Bottom of the lowest band, from local energies, in a body-centred tetragonal lattice with space group I4̄m2

A particle in the infinite continuum has H = −∇² + V, where

V = 0.3 C₁ + 0.3 C₂ − 0.4 C₃
C₁ = cos x cos z + cos y cos z
C₂ = cos x sin z − cos y sin z
C₃ = cos x cos y

The coordinates are the phases bᵢ·r of the conventional cell's reciprocal basis, so ∇² = ∂x² + ∂y² + 0.75∂z², with energies in units of ħ²b₁²/2m. Reciprocal vectors G = (h, j, l) have integer entries with h + j + l even, and |G|² = h² + j² + 0.75l². Bound the least energy E₀, which is measured from V's mean.

Bounds are rounded outwards (lower ones down, upper ones up). Percentages come from the printed numbers.

Term by term V ≥ −(0.3×2 + 0.3×2 + 0.4×1) = −1.6, and subdividing the cell proves V ≥ v = −1.01. To improve on E₀ ≥ −1.01, write H = (∇ + ∇S)†·(∇ + ∇S) + ε, with S real and periodic. Here ε = V + ∇²S − |∇S|² is the local energy of exp(−S). The first term is nonnegative and annihilates exp(−S), so min ε ≤ E₀ ≤ max ε (Barta).

Build S from C₁, C₂ and C₃. Each symmetrized wave C below has −∇²C = tC, so its coefficient in ∇Cᵢ·∇Cⱼ is that in CᵢCⱼ times (tᵢ + tⱼ − t)/2.

wave | t | size at most
C₁ | 1.75 | 2
C₂ | 1.75 | 2
C₃ | 2 | 1
C₄ = cos 2z | 3 | 1
C₅ = cos 2x + cos 2y | 4 | 2
C₆ = cos x cos y cos 2z | 5 | 1
C₇ = cos 2x cos y cos z + cos x cos 2y cos z | 5.75 | 2
C₈ = cos 2x cos y sin z − cos x cos 2y sin z | 5.75 | 2
C₉ = cos 2x cos 2z + cos 2y cos 2z | 7 | 2
C₁₀ = cos 2x sin 2z − cos 2y sin 2z | 7 | 2
C₁₁ = cos 2x cos 2y | 8 | 1

C₁² = 1/2 + C₃ + (1/2) C₄ + (1/4) C₅ + C₆ + (1/4) C₉, so |∇C₁|² = 7/8 + (3/4) C₃ + (1/8) C₄ − (1/16) C₅ − (3/4) C₆ − (7/16) C₉
C₁C₂ = (1/4) C₁₀, so ∇C₁·∇C₂ = −(7/16) C₁₀
C₁C₃ = (1/2) C₁ + (1/2) C₇, so ∇C₁·∇C₃ = (1/2) C₁ − (1/2) C₇
C₂² = 1/2 − C₃ − (1/2) C₄ + (1/4) C₅ + C₆ − (1/4) C₉, so |∇C₂|² = 7/8 − (3/4) C₃ − (1/8) C₄ − (1/16) C₅ − (3/4) C₆ + (7/16) C₉
C₂C₃ = −(1/2) C₂ + (1/2) C₈, so ∇C₂·∇C₃ = −(1/2) C₂ − (1/2) C₈
C₃² = 1/4 + (1/4) C₅ + (1/4) C₁₁, so |∇C₃|² = 1/2 − (1/2) C₁₁

For S = s₁C₁ + s₂C₂ + s₃C₃, ε has mean −0.875 s₁² − 0.875 s₂² − 0.5 s₃², and its terms include C₁ times 0.3 − 1.75 s₁ − s₁s₃, C₂ times 0.3 − 1.75 s₂ + s₂s₃ and C₃ times −0.4 − 2 s₃ − 0.75 s₁² + 0.75 s₂².

The coefficients 6/35, 6/35 and −0.2 would make ∇²S cancel V. Tuned for a term-by-term estimate, S = 0.19 C₁ + 0.15 C₂ − 0.2 C₃ gives
ε = −0.071275 + 0.0055 C₁ + 0.0075 C₂ − 0.0102 C₃ − 0.0017 C₄ + 0.0036625 C₅ + 0.04395 C₆ − 0.038 C₇ − 0.03 C₈ + 0.00595 C₉ + 0.0249375 C₁₀ + 0.02 C₁₁.
The waves add up to at most 0.30695 in size, so E₀ ≥ −0.3783.

Tuned for the true minimum, S = 0.18 C₁ + 0.12 C₂ − 0.18 C₃ gives
ε = −0.05715 + 0.0174 C₁ + 0.0684 C₂ − 0.0535 C₃ − 0.00225 C₄ + 0.002925 C₅ + 0.0351 C₆ − 0.0324 C₇ − 0.0216 C₈ + 0.007875 C₉ + 0.0189 C₁₀ + 0.0162 C₁₁.
At (0, π, 3π/2), ε ≈ −0.1400, and subdivision proves −0.1401 ≤ ε ≤ 0.221 everywhere.

Since min ε is concave in S, it can be maximized numerically, and then proved by subdivision. The listed waves join S in order of their terms' sizes in the last ε above. The shortfall is measured from the upper end of −0.072123 ≤ E₀ ≤ −0.072122, which Ritz's method and a Schur complement give in 738 fully symmetric functions (the ground state is positive, so it has that symmetry).

waves in S | rounded coefficients of C₁, C₂, C₃ | E₀ ≥ | relative shortfall | time
C₁, C₂ and C₃ | 0.18, 0.12, −0.18 | −0.1371 | 90% | 70 ms
+ C₇, C₈ | 0.17, 0.13, −0.19 | −0.1272 | 76% | 0.2 s
+ C₆, C₁₀, C₁₁ | 0.19, 0.15, −0.20 | −0.0861 | 19% | 0.5 s
+ C₄, C₅, C₉ | 0.19, 0.15, −0.20 | −0.0793 | 10% | 3.1 s
+ 11 more from the previous row's ε | 0.19, 0.15, −0.20 | −0.0735 | 1.9% | 0.9 s
+ 22 more from the previous row's ε | 0.19, 0.15, −0.20 | −0.07264 | 0.72% | 1.3 s

Add one wave to C₁, C₂ and C₃ and optimize again, for six of the eight others. C₇ with a rounded coefficient of −0.0035 gives E₀ ≥ −0.1286 (removing 13% of the shortfall), C₈ with −0.0015 gives −0.1318 (8.2%), C₉ with 0.0033 gives −0.1288 (13%) and C₁₀ with 0.0017 gives −0.1292 (12%). C₆ and C₁₁ each remove little or nothing.

Second-order perturbation theory gives −0.3²×(1/2)/1.75 − 0.3²×(1/2)/1.75 − 0.4²×(1/4)/2 ≈ −0.07143, which is provably too high, by about 0.96% of |E₀|.